Eight quantum particles joined as the complete multipartite graph K(1, 3, 4): bounds from springs

Eight distinguishable particles of mass 1 move in the three-dimensional continuum at zero total momentum. They are bonded along 12, 13, 14, 15, 16, 17, 18, 25, 26, 27, 28, 35, 36, 37, 38, 45, 46, 47, 48, and H = Σpᵢ²/2mᵢ + Σ_bonds v(r), with ħ = 1. Bound the ground-state energy E for v = −1/r and v = r³.

Bounds are rounded outwards (lower ones down, upper ones up), and the constants in their formulas in the safe direction. Percentages come from the printed numbers.

If the kinetic energy is at least Σap², with each p conjugate to its bond, then E is at least the sum of the lowest levels e(a) of ap² + v. The naive split divides each particle's 1/2m equally among its bonds. Any springs kr²/2 on the bonds give a split that wastes nothing: if their ground state has ⟨r²⟩ = (3/2)D on a bond, then a = kD²/2 and p = Σₗ⟨rₗ·r⟩pₗ/⟨r²⟩ (optimized Hall–Post). In the tables D, a and e are rounded down in turn, and sums count each bond of a row. For k = 1 the normal modes' z = ω² solve (z − 4)³(z − 5)²(z − 8)² = 0, and are 4, 4, 4, 5, 5, 8, 8, so Σω = ΣD ≈ 16.13.
bonds | naive a | D | a
12, 13, 14 | 1/14 + 1/10 = 6/35 | 0.769546 | 0.296100
15, 16, 17, 18 | 1/14 + 1/8 = 11/56 | 0.816941 | 0.333696
25, 26, 27, 28, 35, 36, 37, 38, 45, 46, 47, 48 | 1/10 + 1/8 = 9/40 | 0.879381 | 0.386655

For v = −1/r, scaling gives e(a) = −0.25/a. The best springs obey k ∝ 1/D^(3/2), solved by iteration (0.07 s) and rounded.
bond | naive e | e at k = 1 | tuned k | D | a | e
12 (×3) | −1.459 | −0.8444 | 1 | 0.8202 | 0.3363 | −0.7434
15 (×4) | −1.273 | −0.7492 | 0.9 | 0.8822 | 0.3502 | −0.7139
25 (×12) | −1.112 | −0.6466 | 0.76 | 0.9851 | 0.3687 | −0.6781
Summing over bonds gives E ≥ −22.813 (naive), −13.2892 (k = 1) and −13.2230 (tuned k). Parabolas α + 0.287 kr²/2 that touch v lie above it, so envelope theory gives Σα + (3/2)Σω ≤ −17.624 + 21.932 × √0.287, and E ≤ −5.874. A Gaussian with variances sD has ⟨H⟩ ≤ 5.4830/s − 15.687/√s, so E ≤ −11.220 at s = 0.489. Write it as exp(−ρ²/4s). Any function of this hyperradius ρ sees at most −1.0444∇² − 69.283/ρ in 21 dimensions, the operator that reproduces those terms, so E ≤ −11.490.
Thus −13.2230 ≤ E ≤ −11.490. Relative to the best upper bound, the three splits fall short by 99%, 16% and 15%, and the envelope misses by 49%. Tuning the springs closes 4% of the gap left at k = 1.

For v = r³, scaling gives e(a) ≥ 3.45056 a^(3/5). The best springs obey k ∝ √D, solved by iteration (0.08 s) and rounded.
bond | naive e | e at k = 1 | tuned k | D | a | e
12 (×3) | 1.197 | 1.66246 | 0.94 | 0.781402 | 0.286976 | 1.63153
15 (×4) | 1.299 | 1.78607 | 0.97 | 0.826746 | 0.331501 | 1.77901
25 (×12) | 1.409 | 1.95111 | 1 | 0.883213 | 0.390032 | 1.96132
Summing over bonds gives E ≥ 25.695 (naive), 35.54498 (k = 1) and 35.54647 (tuned k). Parabolas α + 2.69 kr²/2 that touch v lie below it, so envelope theory gives Σα + (3/2)Σω ≥ −6.540 + 24.014 × √2.69, and E ≥ 32.845. A Gaussian with variances sD has ⟨H⟩ ≤ 6.0038/s + 95.999 s^(3/2), so E ≤ 35.666 at s = 0.281. Functions of its hyperradius see at most −1.1436∇² + 0.96362 ρ³ in 21 dimensions, so E ≤ 35.640.
Thus 35.54647 ≤ E ≤ 35.640. Relative to the best upper bound, the three splits fall short by 28%, 0.27% and 0.26%, and the envelope misses by 7.8%. Tuning the springs closes 2% of the gap left at k = 1.